Certifying the spin gap of a C₁₂H₁₀ dication with one square and one pentagon in the Hubbard model

The neutral parent is C₁₂H₁₀, with the SMILES [CH2]C(=C)C=C1C=C2C=CC([CH2])=C12. Its 12 carbons, numbered in that order, have one π orbital each, and the 13 bonds are 1–2–3, 4–5–…–11, 2–4, 5–12, 7–12 and 10–12. The Hamiltonian is H = −t Σ hᵢⱼ + U Σ nᵢ↑nᵢ↓, where hᵢⱼ = Σσ (c†ᵢσ cⱼσ + h.c.) hops along a bond. Here t = 1 and U = 1.5, so energies are in units of t.

For 10 π electrons in this finite lattice model, E(S) is the lowest energy with total spin S. Which spin lies lowest, and by how much?

Bounds are rounded outwards (lower ones down, upper ones up). Gaps and ratios come from the rounded numbers.

The Hückel levels are −2.5007, −1.8401, −1.4267, −1.0460, −0.3938, 0 (twice), 0.3136, 0.9262, 1.7590, 1.8124 and 2.3960, so 10 free electrons close a shell below a gap of 0.3938. The table has the first four of the six possible spins.

S | multiplets | free electrons | E(S) ≤ (Lanczos vector)
0 | 169,884 | −14.41 | −11.572
1 | 283,140 | −14.02 | −11.491
2 | 141,570 | −12.97 | −10.780
3 | 30,030 | −11.23 | −9.558

The trial states suggest Δ = E(1) − E(0) ≈ 0.081, but a positive lower bound on Δ needs a lower bound on E(1) above −11.572. We minimize ⟨H⟩ over moments for which ⟨A†B⟩ is a positive semidefinite matrix, and verify the dual solution in interval arithmetic. The sector enters as ⟨A†Z⟩ = 0 for Z = Σnᵢ − 10 and the total Sᶻ − S and S⁺, which annihilate a multiplet's top state. Moments are averaged over the symmetry (1↔3). Rung 0 draws A and B from 1, cᵢσ, nᵢ, nᵢ↑nᵢ↓, cᵢ↑cᵢ↓ and the spins Sᵢ, and each later rung adds a family, all together with adjoints, spin-rotated images and i ↔ j.

rung | added | moments | seconds | E(0) ≥ | E(1) ≥ | Δ ≥ | Δ ≤
0 | – | 413 and 758 | 1.0 | −14.401 | −14.021 | −2.449 | 2.910
1 | nᵢ↓cᵢ↑ on the 12 atoms | 580 and 1092 | 1.6 | −12.109 | −11.864 | −0.292 | 0.618
2 | Sᶻᵢcⱼ↑ + S⁻ᵢcⱼ↓ on the 13 bonds | 1266 and 2516 | 12 | −11.821 | −11.688 | −0.116 | 0.330
3 | c†ᵢσ cⱼσ′ and cᵢσ cⱼσ′ on the 13 bonds | 1991 and 4454 | 44 | −11.794 | −11.674 | −0.102 | 0.303

No rung proves Δ > 0: the last leaves 0.183 between the bounds on E(1), which is 2.3 times the expected gap. The differences of each rung's two lower bounds, 0.245, 0.133 and 0.120 from rung 1 on, are only estimates. At rung 1, a rotation-invariant mixture with only ⟨S²⟩ ≥ 2 has 580 moments and gives E(1) ≥ −12.109, a loss of 0.245. Keeping Sᶻ = 1 but dropping the condition on S⁺ gives −11.864, with no loss at these digits.

Some uncertified moments at rung 3, beside the symmetry-averaged trial states', are:

moment | S = 0, optimum | S = 0, trial | S = 1, optimum | S = 1, trial
⟨Sᶻ₁⟩ | 0.000 | 0.000 | 0.242 | 0.327
⟨Sᶻ₂⟩ | 0.000 | 0.000 | −0.019 | −0.045
⟨Sᶻ₄⟩ | 0.000 | 0.000 | 0.133 | 0.150
⟨Sᶻ₅⟩ | 0.000 | 0.000 | 0.036 | 0.037
⟨Sᶻ₆⟩ | 0.000 | 0.000 | 0.040 | −0.004
⟨Sᶻ₇⟩ | 0.000 | 0.000 | 0.051 | 0.057
⟨Sᶻ₈⟩ | 0.000 | 0.000 | 0.027 | 0.003
⟨Sᶻ₉⟩ | 0.000 | 0.000 | 0.098 | 0.104
⟨h₁₂⟩ | 1.184 | 1.202 | 1.143 | 1.131
⟨h₂₄⟩ | 0.909 | 0.869 | 0.978 | 1.002
⟨h₄₅⟩ | 1.234 | 1.423 | 1.136 | 1.122
⟨h₅₆⟩ | 0.909 | 0.808 | 0.923 | 0.921
⟨h₅,₁₂⟩ | 0.840 | 0.761 | 0.876 | 0.890
⟨h₆₇⟩ | 1.105 | 1.216 | 1.080 | 1.101
⟨h₇₈⟩ | 1.038 | 0.927 | 1.074 | 1.078
⟨h₇,₁₂⟩ | 0.741 | 0.794 | 0.699 | 0.679
electrons per orbital at −1.0460 | 1.918 | 1.936 | 1.869 | 1.940
electrons per orbital at −0.3938 | 1.369 | 1.849 | 1.012 | 0.992
electrons per orbital at 0.0000 | 0.333 | 0.075 | 0.541 | 0.516
electrons per orbital at 0.3136 | 0.085 | 0.079 | 0.085 | 0.046

For other values of U the first rungs give these lower bounds on Δ.

U | E(0) ≤ | E(1) ≤ | difference | rung 1 | rung 2
1 | −12.406 | −12.244 | 0.162 | −0.021 | 0.058
2 | −10.843 | −10.823 | 0.020 | −0.569 | −0.275
4 | −8.779 | −8.859 | −0.080 | −1.459 | −0.716
8 | −6.876 | −6.951 | −0.075 | −2.309 | −1.038
16 | −5.621 | −5.669 | −0.048 | −2.824 | −1.197